# Aronszajn's intermediate Hamiltonians, which keep a few squares of a positive perturbation: 4 electrons in 4 orbitals of the molecule CBOC[SiH3] with its C1–B bond stretched to 1.85 Å

The molecule C₂H₉BOSi (SMILES CBOC[SiH3], with its heavy atoms numbered from the left), with its C1–B bond stretched from 1.60 to 1.85 Å. We keep 4 electrons in 4 localized RHF/6-31G orbitals, and freeze the other 44. Filled in the mean field: 1 = sp(O), 2 = σ(C1–B). Empty: 3 = σ*(C1–B), 4 = p(B). The exchange integrals (pq|pq) listed below are rounded up, to keep the repulsion positive.

H = Σ h_pq E_pq + ½ Σ (pq|rs) (E_pq E_rs − δ_qr E_ps), where E_pq = a†_p↑ a_q↑ + a†_p↓ a_q↓. It is defined by these rounded integrals, in units of 5 millihartree, with h_pq = h_qp and (pq|rs) = (qp|rs) = (rs|pq). Any others are zero.
h11 = −394, h22 = −314, h33 = −200, h44 = −242, h12 = 11, h13 = 7, h14 = −1, h23 = 12
(11|11) = 171, (11|22) = 46, (11|33) = 54, (11|44) = 73, (22|22) = 116, (22|33) = 106, (22|44) = 73, (33|33) = 106, (33|44) = 79, (44|44) = 94
(12|12) = 1, (13|13) = 4, (14|14) = 3, (23|23) = 27, (24|24) = 5, (34|34) = 6
(11|13) = −17, (11|14) = 1, (11|23) = −10, (22|13) = 6, (22|23) = 7, (33|12) = −1, (33|13) = 5, (33|23) = 3, (44|12) = −2, (44|23) = −17
(12|23) = 3, (13|23) = 1, (14|24) = −1, (14|34) = 1, (24|34) = −5

Proved bounds are rounded outwards, and the gaps between them come from the printed numbers. Means, estimates and other approximate numbers below are rounded one at a time, so a list of them can miss its exact total in the last digit, and one that shows as zero may just be small.

Let E be the lowest energy of 4 electrons in a singlet. The plan is to write H = B + V, where B's spectrum is known and V is positive, and then to keep just enough of V. We use the whole space to decide what to keep. But the proof needs V's action on only a few states, so it also works when there are infinitely many, provided that B has only finitely many levels, and no continuum, below E. Write n1 = E_11, T12 = E_12 + E_21 and so on.

## A trial state

H is small enough to diagonalize numerically, so we use the ground state and its energy to choose a short trial state, allowing up to nine configurations and 30 determinants in all. For an upper bound, mix these configurations, where |↑↓20⟩ means a†_1↑ a†_2↓ a†_3↑ a†_3↓ acting on the vacuum, and so on:
φ1 = |2200⟩
φ2 = |2020⟩
φ3 = |2002⟩
φ4 = |0220⟩
φ5 = |↑↓20⟩ − |↓↑20⟩
The determinant |2200⟩ has the energy −2·394 − 2·314 + 171 + 116 + 4·46 − 2·1 = −947. By the Slater–Condon rules, the lower triangle of ⟨φi|H + 947|φj⟩ is
φ1: 0
φ2: 27, 244
φ3: 5, 6, 226
φ4: 4, 1, 0, 511
φ5: −2, 16, 0, 16, 562
Take ψ = 100 φ1 − 11 φ2 − 2 φ3 − φ4 + φ5. Then ⟨ψ|H + 947|ψ⟩ = −31197 and ⟨ψ|ψ⟩ = 10128, so E ≤ −947 − 31197/10128 ≤ −950.08.

## Choosing the solvable part

Taking V to be the whole repulsion would leave a lowest energy of about −1419, which is far too low. So put only the repulsion of the density's fluctuation into V. That is ½ Σ (pq|rs) δE_pq δE_rs, with each δE measured from its mean in φ1, and an exact Cholesky factorization shows that it is a sum of squares. What it leaves of H is
−758 − 49.5 n1 − 64.5 n2 + 48.5 n3 − 4 n4 + 11 T12 − 11 T13 + 0.5 T14 + 3.5 T23
Squaring a_p ± a_q and its adjoint bounds each ±T_pq by n_p + n_q, by 4 − n_p − n_q, and so by 2. Use the first if φ1 has fewer than two electrons in p and q, the second if it has more, and otherwise 2. Putting those squares into V too leaves
B = −832 − 38.5 n1 − 53.5 n2 + 48.5 n3 − 4 n4

From here on, measure energies from −947, so that the upper bound from ψ is −3.08. With the occupations written in a row, the lowest of B's 20 singlet levels are
−69 for 2200, −34.5 for 1201, −19.5 for 2101, 0 for 0202, 15 for 1102, 18 for 1210
Each square that we keep will have rank one, so adding it to B can lift only one level past a given energy. So a tight bound needs a square for each level of B below E. If no level lies between E and the energy of ψ, that is three squares.

## Keeping one square

Since V = H − B is positive, the Cauchy–Schwarz inequality gives V ≥ V|ψ⟩⟨ψ|V/⟨ψ|V|ψ⟩. More generally, for several states u,
V ≥ Σ V|u_j⟩ (S⁻¹)_jk ⟨u_k|V, with S_jk = ⟨u_j|V|u_k⟩,
because the difference is (1 − R)† V (1 − R), for R = Σ |u_j⟩ (S⁻¹)_jk ⟨u_k|V. Call B plus the right-hand side H′. It acts on each u just as H does, so it is best to start with a good trial state.
For the normalized ψ, V has a mean of about 63.4, and Vψ has a length of about 67.2, with 95% of its weight on 2200 and 4.9% on 2020, leaving out any smaller parts.

The lowest levels of H′ are now about −34.50, −19.50 and −4.94. In its lowest state, the part of V that has been left out has a mean of about 141.50.

## The second square

Let w be the lowest state of H′, normalized, and V′ the part of V that is left out. Adding a state χ to the u raises the energy of w by ⟨χ|V′|w⟩²/⟨χ|V′|χ⟩, but the lowest level can't rise past the present second one. For each new square, we evaluate that formula for every configuration of up to six determinants that the u don't already span. The leading candidates are those in the top three, either by that formula or by their weight in w. Here are the leading candidates out of 20 configurations, with computed values.

|2200⟩: weight 0.000 in w, raises its energy by 0.00, new lowest level −34.50
|2↑↓0⟩ − |2↓↑0⟩: weight 0.000 in w, raises its energy by 0.00, new lowest level −34.50
|2↑0↓⟩ − |2↓0↑⟩: weight 0.000 in w, raises its energy by 1.15, new lowest level −34.36
|↑20↓⟩ − |↓20↑⟩: weight 1.000 in w, raises its energy by 141.50, new lowest level −19.60
|↑02↓⟩ − |↓02↑⟩: weight 0.000 in w, raises its energy by 4.06, new lowest level −32.37

Take χ1 = |↑20↓⟩ − |↓20↑⟩. For the normalized χ1, V has a mean of about 141.5, and Vχ1 has a length of about 145.8, with 94% of its weight on 1201 and 3.4% on 1021, leaving out any smaller parts.

The lowest levels of H′ are now about −19.60, −4.94 and 1.76. In its lowest state, the part of V that has been left out has a mean of about 103.82.

## The third square

|2↑0↓⟩ − |2↓0↑⟩: weight 0.992 in w, raises its energy by 103.81, new lowest level −4.94
|20↑↓⟩ − |20↓↑⟩: weight 0.000 in w, raises its energy by 6.59, new lowest level −16.85
|↑↓↑↓⟩ − |↑↓↓↑⟩ − |↓↑↑↓⟩ + |↓↑↓↑⟩: weight 0.000 in w, raises its energy by 0.32, new lowest level −19.48
|↑02↓⟩ − |↓02↑⟩: weight 0.000 in w, raises its energy by 0.00, new lowest level −19.60
|02↑↓⟩ − |02↓↑⟩: weight 0.000 in w, raises its energy by 0.00, new lowest level −19.60

Take χ2 = |2↑0↓⟩ − |2↓0↑⟩. For the normalized χ2, V has a mean of about 105.5, and Vχ2 has a length of about 110.7, with 91% of its weight on 2101 and 7.3% on 2011, leaving out any smaller parts.

The lowest levels of H′ are now about −4.94, 1.76 and 15.11. In its lowest state, the part of V that has been left out has a mean of about 81.59.

## The fourth square

|2200⟩: weight 0.741 in w, raises its energy by 0.01, new lowest level −4.93
|2020⟩: weight 0.008 in w, raises its energy by 0.00, new lowest level −4.94
|↑↓02⟩ − |↓↑02⟩: weight 0.003 in w, raises its energy by 1.19, new lowest level −4.81
|0202⟩: weight 0.245 in w, raises its energy by 80.65, new lowest level −3.31
|0022⟩: weight 0.000 in w, raises its energy by 0.45, new lowest level −4.79

Take χ3 = |0202⟩. For the normalized χ3, V has a mean of about 327.0, and Vχ3 has a length of about 328.7, with 99% of its weight on 0202, leaving out any smaller parts.

The lowest levels of H′ are now about −3.31, 15.07 and 18.13. In its lowest state, the part of V that has been left out has a mean of about 1.42.
The lowest level is now within about 12% of the upper bound, which is our rule for stopping.

## Proving the bound

Completing squares in two different orders shows that the number of levels of H′ below L is the number of levels of B below L, less the number of negative eigenvalues of the Weinstein–Aronszajn matrix
W_jk = S_jk + ⟨u_j|V (B − L)⁻¹ V|u_k⟩.
Take L = −3.31, which has three levels of B below it. With the states as written, and not normalized, the lower triangle of W is about
ψ: 25593.78
χ1: −176.4224, −992.8441
χ2: −0.05069387, 223.9190, −1148.319
χ3: 28905.56, −190.5097, −0.7053543, 32644.64
Gaussian elimination in exact arithmetic, on the unrounded matrix, gives pivots of about 25594, −994, −1098 and −1.1, of which three are negative. So H′ has no level below L, and E ≥ −947 − 3.31 = −950.31.

## Result

So −950.31 ≤ E ≤ −950.08 is proved for this Hamiltonian. The window is 0.23 wide (about 1.1 millihartree), against the 3.08 by which the upper bound lies below the mean-field determinant. Diagonalizing in floating point gives E ≈ −950.14, which isn't part of the proof.

# The same method for 5 electrons in 5 orbitals of H₃C···CH₃···CH=CH₂ with C1 1.62 Å from C5 and 2.72 Å from C9

The reacting complex H₃C···CH₃···CH=CH₂, with C1 1.62 Å from C5 and 2.72 Å from C9, in a straight line. Bond lengths in Å: C9–C10 1.32. We keep 5 electrons in 5 localized ROHF/6-31G orbitals of the doublet, and freeze the other 28. Filled in the mean field: 1 = σ(C1–C5), 2 = π(C9–C10). Half filled: 3 = sp(C9). Empty: 4 = π*(C9–C10), 5 = σ*(C1–C5). The exchange integrals (pq|pq) listed below are rounded up, to keep the repulsion positive.

H = Σ h_pq E_pq + ½ Σ (pq|rs) (E_pq E_rs − δ_qr E_ps), where E_pq = a†_p↑ a_q↑ + a†_p↓ a_q↓. It is defined by these rounded integrals, in units of 5 millihartree, with h_pq = h_qp and (pq|rs) = (qp|rs) = (rs|pq). Any others are zero.
h11 = −340, h22 = −298, h33 = −312, h44 = −246, h55 = −190, h13 = 6, h15 = −14, h24 = −25, h35 = −2
(11|11) = 127, (11|22) = 27, (11|33) = 35, (11|44) = 28, (11|55) = 118, (22|22) = 90, (22|33) = 80, (22|44) = 93, (22|55) = 28, (33|33) = 119, (33|44) = 87, (33|55) = 38, (44|44) = 100, (44|55) = 29, (55|55) = 119
(13|13) = 2, (15|15) = 31, (23|23) = 4, (24|24) = 28, (34|34) = 6, (35|35) = 2, (45|45) = 1
(11|13) = 7, (11|24) = 3, (11|35) = −4, (22|13) = −4, (22|15) = 4, (22|24) = −1, (22|35) = 4, (33|13) = −6, (33|15) = 6, (33|24) = 22, (33|35) = 7, (44|13) = −4, (44|15) = 4, (44|24) = 1, (44|35) = 5, (55|13) = 6, (55|15) = 2, (55|24) = 4, (55|35) = −4
(13|15) = −2, (13|24) = −1, (13|35) = −1, (15|24) = 1, (15|35) = 3, (23|34) = 4, (24|35) = 2, (34|45) = 1

Let E be the lowest energy of 5 electrons in a doublet.

## A trial state

H is small enough to diagonalize numerically, so we use the ground state and its energy to choose a short trial state, allowing up to nine configurations and 30 determinants in all. For an upper bound, mix these configurations, where |2↑↓↑0⟩ means a†_1↑ a†_1↓ a†_2↑ a†_3↓ a†_4↑ acting on the vacuum, and so on:
φ1 = |22↑00⟩
φ2 = |20↑20⟩
φ3 = |02↑02⟩
φ4 = |2↑↑↓0⟩ − 2|2↑↓↑0⟩ + |2↓↑↑0⟩
φ5 = |00↑22⟩
φ6 = |0↑↑↓2⟩ − 2|0↑↓↑2⟩ + |0↓↑↑2⟩
φ7 = |↑2002⟩
φ8 = |0220↑⟩
φ9 = |2↑0↓↑⟩ − |2↓0↑↑⟩
The determinant |22↑00⟩ has the energy −2·340 − 2·298 − 312 + 127 + 90 + 4·27 + 2·35 + 2·80 − 2 − 4 = −1039. By the Slater–Condon rules, the lower triangle of ⟨φi|H + 1039|φj⟩ is
φ1: 0
φ2: 28, 130
φ3: 31, 0, 302
φ4: −12, 12, 0, 270
φ5: 0, 31, 28, 0, 430
φ6: 0, 0, −12, 186, 12, 2076
φ7: −3, 0, 7, 0, 0, 0, 303
φ8: 2, 0, −9, 0, 0, 0, 1, 280
φ9: 4, 4, 0, −3, 0, 0, −2, 0, 489
Take ψ = 200 φ1 − 42 φ2 − 20 φ3 + 9 φ4 + 4 φ5 − φ6 + 2 φ7 − 2 φ8 − φ9. Then ⟨ψ|H + 1039|ψ⟩ = −412215 and ⟨ψ|ψ⟩ = 42682, so E ≤ −1039 − 412215/42682 ≤ −1048.65.

## Choosing the solvable part

Taking V to be the whole repulsion would leave a lowest energy of about −1615, which is far too low. So put only the repulsion of the density's fluctuation into V. That is ½ Σ (pq|rs) δE_pq δE_rs, with each δE measured from its mean in φ1, and an exact Cholesky factorization shows that it is a sum of squares. What it leaves of H is
−831.5 − 77 n1 − 45 n2 − 29.5 n3 + 15.5 n4 + 63.5 n5 + 4 T13 − 0.5 T15 − T24 + 4 T35
Squaring a_p ± a_q and its adjoint bounds each ±T_pq by n_p + n_q, by 4 − n_p − n_q, and so by 2. Use the first if φ1 has fewer than two electrons in p and q, the second if it has more, and otherwise 2. Putting those squares into V too leaves
B = −850.5 − 73 n1 − 45 n2 − 29.5 n3 + 15.5 n4 + 59.5 n5

From here on, measure energies from −1039, so that the upper bound from ψ is −9.65. With the occupations written in a row, the lowest of B's 75 doublet levels are
−77 for 22100, −61.5 for 21200, −33.5 for 12200, −32 for 22010, −16.5 for 21110 (two states), −1 for 20210, 11.5 for 12110 (two states), 12 for 22001
Each square that we keep will have rank one, so adding it to B can lift only one level past a given energy. So a tight bound needs a square for each level of B below E. If no level lies between E and the energy of ψ, that is six squares.

## Keeping one square

For the normalized ψ, V has a mean of about 58.9, and Vψ has a length of about 69.5, with 88% of its weight on 22100, 8.1% on 02102 and 2.4% on 20120, leaving out any smaller parts.

The lowest levels of H′ are now about −61.50, −33.54 and −32.00. In its lowest state, the part of V that has been left out has a mean of about 90.50.

## The second square

Here are the leading candidates out of 73 configurations, with computed values.

|22↑00⟩: weight 0.000 in w, raises its energy by 0.00, new lowest level −61.50
|220↑0⟩: weight 0.000 in w, raises its energy by 0.18, new lowest level −61.46
|2↑200⟩: weight 1.000 in w, raises its energy by 90.50, new lowest level −33.54
|202↑0⟩: weight 0.000 in w, raises its energy by 4.59, new lowest level −59.78
|0↑202⟩: weight 0.000 in w, raises its energy by 7.31, new lowest level −56.71

Take χ1 = |2↑200⟩. For the normalized χ1, V has a mean of about 90.5, and Vχ1 has a length of about 98.6, with 84% of its weight on 21200, 9.9% on 01202 and 4.5% on 20210, leaving out any smaller parts.

The lowest levels of H′ are now about −33.54, −32.09 and −16.61. In its lowest state, the part of V that has been left out has a mean of about 155.11.

## The third square

|22↑00⟩: weight 0.003 in w, raises its energy by 0.05, new lowest level −33.52
|20↑20⟩: weight 0.000 in w, raises its energy by 0.01, new lowest level −33.54
|↑2200⟩: weight 0.997 in w, raises its energy by 155.11, new lowest level −32.09
2|↑↑2↓0⟩ − |↑↓2↑0⟩ − |↓↑2↑0⟩: weight 0.000 in w, raises its energy by 2.46, new lowest level −32.93
|↑0220⟩: weight 0.000 in w, raises its energy by 4.48, new lowest level −32.09

Take χ2 = |↑2200⟩. For the normalized χ2, V has a mean of about 155.5, and Vχ2 has a length of about 160.8, with 93% of its weight on 12200, 3.0% on 10220 and 2.2% on 11210, leaving out any smaller parts.

The lowest levels of H′ are now about −32.09, −16.61 and −16.50. In its lowest state, the part of V that has been left out has a mean of about 87.10.

## The fourth square

|220↑0⟩: weight 0.994 in w, raises its energy by 87.08, new lowest level −16.61
|2↑020⟩: weight 0.000 in w, raises its energy by 4.00, new lowest level −30.55
|202↑0⟩: weight 0.000 in w, raises its energy by 0.13, new lowest level −32.06
|020↑2⟩: weight 0.000 in w, raises its energy by 7.97, new lowest level −26.71
|0↑202⟩: weight 0.000 in w, raises its energy by 0.01, new lowest level −32.09

Take χ3 = |220↑0⟩. For the normalized χ3, V has a mean of about 88.0, and Vχ3 has a length of about 95.5, with 85% of its weight on 22010, 11% on 02012 and 4.0% on 21020, leaving out any smaller parts.

The lowest levels of H′ are now about −16.61, −16.50 and −9.65. In its lowest state, the part of V that has been left out has a mean of about 96.42.

## The fifth square

|22↑00⟩: weight 0.017 in w, raises its energy by 2.77, new lowest level −16.56
|2↑↓↑0⟩ − |2↓↑↑0⟩: weight 0.000 in w, raises its energy by 4.34, new lowest level −16.60
2|2↑↑↓0⟩ − |2↑↓↑0⟩ − |2↓↑↑0⟩: weight 0.983 in w, raises its energy by 96.39, new lowest level −16.50
|20↑20⟩: weight 0.000 in w, raises its energy by 0.00, new lowest level −16.61
2|0↑↑↓2⟩ − |0↑↓↑2⟩ − |0↓↑↑2⟩: weight 0.000 in w, raises its energy by 7.16, new lowest level −16.50

Take χ4 = 2|2↑↑↓0⟩ − |2↑↓↑0⟩ − |2↓↑↑0⟩. For the normalized χ4, V has a mean of about 97.5, and Vχ4 has a length of about 104.3, with 91% of its weight on 21110 and 8.8% on 01112, leaving out any smaller parts.

The lowest levels of H′ are now about −16.50, −9.71 and −8.97. In its lowest state, the part of V that has been left out has a mean of about 65.58.

## The sixth square

|22↑00⟩: weight 0.001 in w, raises its energy by 5.15, new lowest level −14.05
|2↑↓↑0⟩ − |2↓↑↑0⟩: weight 0.963 in w, raises its energy by 65.58, new lowest level −9.75
|20↑20⟩: weight 0.000 in w, raises its energy by 0.35, new lowest level −16.36
|0↑↓↑2⟩ − |0↓↑↑2⟩: weight 0.000 in w, raises its energy by 8.65, new lowest level −10.67

Take χ5 = |2↑↓↑0⟩ − |2↓↑↑0⟩. For the normalized χ5, V has a mean of about 71.5, and Vχ5 has a length of about 80.7, with 84% of its weight on 21110 and 15% on 01112, leaving out any smaller parts.

The lowest levels of H′ are now about −9.75, −8.97 and 11.47. In its lowest state, the part of V that has been left out has a mean of about 0.16.
The lowest level is now within about 12% of the upper bound, which is our rule for stopping.

## Proving the bound

Take L = −9.76, which has six levels of B below it. With the states as written, and not normalized, the lower triangle of W is about
ψ: −7340
χ1: 0, −11.8
χ2: −1438, 0, −835
χ3: 0, 31.4, 0, −245
χ4: −4746, 0, 62.7, 0, −8176
χ5: −2295, 0, 20.2, 0, −1588, −1473
Gaussian elimination in exact arithmetic, on the unrounded matrix, gives pivots of about −7340, −12, −554, −161, −3328 and −193, of which six are negative. So H′ has no level below L, and E ≥ −1039 − 9.76 = −1048.76.

## Result

So −1048.76 ≤ E ≤ −1048.65 is proved for this Hamiltonian. The window is 0.11 wide (about 0.55 millihartree), against the 9.65 by which the upper bound lies below the mean-field determinant. Diagonalizing in floating point gives E ≈ −1048.71, which isn't part of the proof.

# The same method for 5 electrons in 5 orbitals of H₃C···CH₃···CH=CH₂ with C1 3.70 Å from C5 and 1.56 Å from C9

The reacting complex H₃C···CH₃···CH=CH₂, with C1 3.70 Å from C5 and 1.56 Å from C9, in a straight line. Bond lengths in Å: C9–C10 1.32. We keep 5 electrons in 5 localized ROHF/6-31G orbitals of the doublet, and freeze the other 28. Filled in the mean field: 1 = σ(C1–C9), 2 = π(C9–C10). Half filled: 3 = sp(C5). Empty: 4 = π*(C9–C10), 5 = σ*(C1–C9). The exchange integrals (pq|pq) listed below are rounded up, to keep the repulsion positive.

H = Σ h_pq E_pq + ½ Σ (pq|rs) (E_pq E_rs − δ_qr E_ps), where E_pq = a†_p↑ a_q↑ + a†_p↓ a_q↓. It is defined by these rounded integrals, in units of 10 millihartree, with h_pq = h_qp and (pq|rs) = (qp|rs) = (rs|pq). Any others are zero.
h11 = −218, h22 = −162, h33 = −89, h44 = −138, h55 = −132, h13 = −2, h15 = 14, h24 = −20, h35 = 2
(11|11) = 67, (11|22) = 36, (11|33) = 13, (11|44) = 40, (11|55) = 62, (22|22) = 45, (22|33) = 10, (22|44) = 46, (22|55) = 36, (33|33) = 59, (33|44) = 10, (33|55) = 14, (44|44) = 50, (44|55) = 40, (55|55) = 62
(12|12) = 2, (13|13) = 1, (14|14) = 3, (15|15) = 16, (24|24) = 14, (25|25) = 2, (35|35) = 1, (45|45) = 3
(11|13) = 1, (11|15) = −1, (11|24) = 11, (11|35) = −1, (22|13) = 1, (22|15) = −8, (22|35) = −1, (33|13) = −1, (33|15) = 2, (33|24) = 1, (33|35) = 1, (44|13) = 1, (44|15) = −9, (44|24) = 1, (44|35) = −1, (55|13) = 1, (55|15) = −1, (55|24) = 11, (55|35) = −1
(12|14) = 2, (12|25) = −1, (12|45) = −2, (14|25) = −1, (14|45) = −2, (15|24) = −4, (25|45) = 1

Let E be the lowest energy of 5 electrons in a doublet.

## A trial state

H is small enough to diagonalize numerically, so we use the ground state and its energy to choose a short trial state, allowing up to nine configurations and 30 determinants in all. For an upper bound, mix these configurations, where |2↑↑↓0⟩ means a†_1↑ a†_1↓ a†_2↑ a†_3↑ a†_4↓ acting on the vacuum, and so on:
φ1 = |22↑00⟩
φ2 = |20↑20⟩
φ3 = |02↑02⟩
φ4 = |↑↑↑↓↓⟩ − 2|↑↓↑↑↓⟩ + |↑↓↑↓↑⟩ + |↓↑↑↑↓⟩ − 2|↓↑↑↓↑⟩ + |↓↓↑↑↑⟩
φ5 = |00↑22⟩
φ6 = |2200↑⟩
φ7 = |02↑20⟩
φ8 = |2↑↑↓0⟩ − |2↓↑↑0⟩
The determinant |22↑00⟩ has the energy −2·218 − 2·162 − 89 + 67 + 45 + 4·36 + 2·13 + 2·10 − 2·2 − 1 = −552. By the Slater–Condon rules, the lower triangle of ⟨φi|H + 552|φj⟩ is
φ1: 0
φ2: 14, 67
φ3: 16, 0, 169
φ4: −24, −12, −12, 1578
φ5: 0, 16, 14, −24, 236
φ6: −2, 0, 0, 0, 0, 90
φ7: 3, 2, 3, 12, 2, 0, 154
φ8: −2, −4, 0, 6, 0, 0, 4, 92
Take ψ = 500 φ1 − 98 φ2 − 46 φ3 + 6 φ4 + 10 φ5 + 11 φ6 − 8 φ7 + 6 φ8. Then ⟨ψ|H + 552|ψ⟩ = −1222222 and ⟨ψ|ψ⟩ = 262509, so E ≤ −552 − 1222222/262509 ≤ −556.65.

## Choosing the solvable part

Taking V to be the whole repulsion would leave a lowest energy of about −917, which is far too low. So put only the repulsion of the density's fluctuation into V. That is ½ Σ (pq|rs) δE_pq δE_rs, with each δE measured from its mean in φ1, and an exact Cholesky factorization shows that it is a sum of squares. What it leaves of H is
−443.5 − 43.5 n1 − 21.5 n2 − 14.5 n3 + 9 n4 + 36 n5 + T13 + 0.5 T15 + T24 − T35
Squaring a_p ± a_q and its adjoint bounds each ±T_pq by n_p + n_q, by 4 − n_p − n_q, and so by 2. Use the first if φ1 has fewer than two electrons in p and q, the second if it has more, and otherwise 2. Putting those squares into V too leaves
B = −450.5 − 42.5 n1 − 21.5 n2 − 14.5 n3 + 9 n4 + 35 n5

From here on, measure energies from −552, so that the upper bound from ψ is −4.65. With the occupations written in a row, the lowest of B's 75 doublet levels are
−41 for 22100, −34 for 21200, −17.5 for 22010, −13 for 12200, −10.5 for 21110 (two states), −3.5 for 20210, 8.5 for 22001, 10.5 for 12110 (two states)
Each square that we keep will have rank one, so adding it to B can lift only one level past a given energy. So a tight bound needs a square for each level of B below E. If no level lies between E and the energy of ψ, that is six squares.

## Keeping one square

For the normalized ψ, V has a mean of about 32.5, and Vψ has a length of about 37.8, with 88% of its weight on 22100, 8.1% on 02102 and 1.6% on 20120, leaving out any smaller parts.

The lowest levels of H′ are now about −34.00, −17.50 and −13.00. In its lowest state, the part of V that has been left out has a mean of about 76.00.

## The second square

Here are the leading candidates out of 73 configurations, with computed values.

|22↑00⟩: weight 0.000 in w, raises its energy by 0.00, new lowest level −34.00
|220↑0⟩: weight 0.000 in w, raises its energy by 0.00, new lowest level −34.00
|2↑200⟩: weight 1.000 in w, raises its energy by 76.00, new lowest level −17.50
2|↑↑20↓⟩ − |↑↓20↑⟩ − |↓↑20↑⟩: weight 0.000 in w, raises its energy by 1.34, new lowest level −33.40
|0↑202⟩: weight 0.000 in w, raises its energy by 2.78, new lowest level −32.29

Take χ1 = |2↑200⟩. For the normalized χ1, V has a mean of about 76.0, and Vχ1 has a length of about 79.1, with 92% of its weight on 21200, 4.1% on 01202 and 2.9% on 11201, leaving out any smaller parts.

The lowest levels of H′ are now about −17.50, −13.00 and −10.50. In its lowest state, the part of V that has been left out has a mean of about 78.50.

## The third square

|22↑00⟩: weight 0.000 in w, raises its energy by 0.00, new lowest level −17.50
|220↑0⟩: weight 1.000 in w, raises its energy by 78.50, new lowest level −13.00
|2200↑⟩: weight 0.000 in w, raises its energy by 0.00, new lowest level −17.50
2|↑20↑↓⟩ − |↑20↓↑⟩ − |↓20↑↑⟩: weight 0.000 in w, raises its energy by 1.98, new lowest level −16.61
|020↑2⟩: weight 0.000 in w, raises its energy by 2.83, new lowest level −15.76

Take χ2 = |220↑0⟩. For the normalized χ2, V has a mean of about 78.5, and Vχ2 has a length of about 81.6, with 92% of its weight on 22010, 3.8% on 02012 and 3.1% on 12011, leaving out any smaller parts.

The lowest levels of H′ are now about −13.00, −10.50 and −10.50. In its lowest state, the part of V that has been left out has a mean of about 84.00.

## The fourth square

|22↑00⟩: weight 0.000 in w, raises its energy by 0.00, new lowest level −13.00
|2200↑⟩: weight 0.000 in w, raises its energy by 0.00, new lowest level −13.00
|↑2200⟩: weight 1.000 in w, raises its energy by 84.00, new lowest level −10.50
2|↑↑2↓0⟩ − |↑↓2↑0⟩ − |↓↑2↑0⟩: weight 0.000 in w, raises its energy by 0.81, new lowest level −12.80
|↑0220⟩: weight 0.000 in w, raises its energy by 2.36, new lowest level −12.03

Take χ3 = |↑2200⟩. For the normalized χ3, V has a mean of about 84.0, and Vχ3 has a length of about 86.2, with 95% of its weight on 12200, 2.6% on 10220 and 1.8% on 11210, leaving out any smaller parts.

The lowest levels of H′ are now about −10.50, −10.50 and −4.70. In its lowest state, the part of V that has been left out has a mean of about 56.52.

## The fifth square

|22↑00⟩: weight 0.000 in w, raises its energy by 1.04, new lowest level −10.50
|2↑↓↑0⟩ − |2↓↑↑0⟩: weight 0.250 in w, raises its energy by 22.49, new lowest level −10.50
2|2↑↑↓0⟩ − |2↑↓↑0⟩ − |2↓↑↑0⟩: weight 0.750 in w, raises its energy by 48.39, new lowest level −10.50
2|0↑↑↓2⟩ − |0↑↓↑2⟩ − |0↓↑↑2⟩: weight 0.000 in w, raises its energy by 3.03, new lowest level −10.50

Take χ4 = 2|2↑↑↓0⟩ − |2↑↓↑0⟩ − |2↓↑↑0⟩. For the normalized χ4, V has a mean of about 49.5, and Vχ4 has a length of about 54.2, with 88% of its weight on 21110 and 8.7% on 01112, leaving out any smaller parts.

The lowest levels of H′ are now about −10.50, −4.70 and −3.54. In its lowest state, the part of V that has been left out has a mean of about 30.69.

## The sixth square

|22↑00⟩: weight 0.000 in w, raises its energy by 0.08, new lowest level −10.47
|2↑↓↑0⟩ − |2↓↑↑0⟩: weight 0.943 in w, raises its energy by 30.69, new lowest level −4.70
|20↑20⟩: weight 0.000 in w, raises its energy by 0.01, new lowest level −10.49
|0↑↓↑2⟩ − |0↓↑↑2⟩: weight 0.000 in w, raises its energy by 4.88, new lowest level −6.91
2|0↑↑↓2⟩ − |0↑↓↑2⟩ − |0↓↑↑2⟩: weight 0.000 in w, raises its energy by 0.25, new lowest level −10.32

Take χ5 = |2↑↓↑0⟩ − |2↓↑↑0⟩. For the normalized χ5, V has a mean of about 35.5, and Vχ5 has a length of about 41.3, with 83% of its weight on 21110 and 15% on 01112, leaving out any smaller parts.

The lowest levels of H′ are now about −4.70, −3.54 and 8.50. In its lowest state, the part of V that has been left out has a mean of about 0.06.
The lowest level is now within about 12% of the upper bound, which is our rule for stopping.

## Proving the bound

Take L = −4.71, which has six levels of B below it. With the states as written, and not normalized, the lower triangle of W is about
ψ: −2238
χ1: 0, −112
χ2: 0, −0.0606, −397
χ3: −0.174, 0, 0, −757
χ4: 19.7, 0, 0, 0, −2375
χ5: 7.80, 0, 0, 0, −572, −410
Gaussian elimination in exact arithmetic, on the unrounded matrix, gives pivots of about −2238, −112, −397, −757, −2375 and −272, of which six are negative. So H′ has no level below L, and E ≥ −552 − 4.71 = −556.71.

## Result

So −556.71 ≤ E ≤ −556.65 is proved for this Hamiltonian. The window is 0.06 wide (about 0.60 millihartree), against the 4.65 by which the upper bound lies below the mean-field determinant. Diagonalizing in floating point gives E ≈ −556.68, which isn't part of the proof.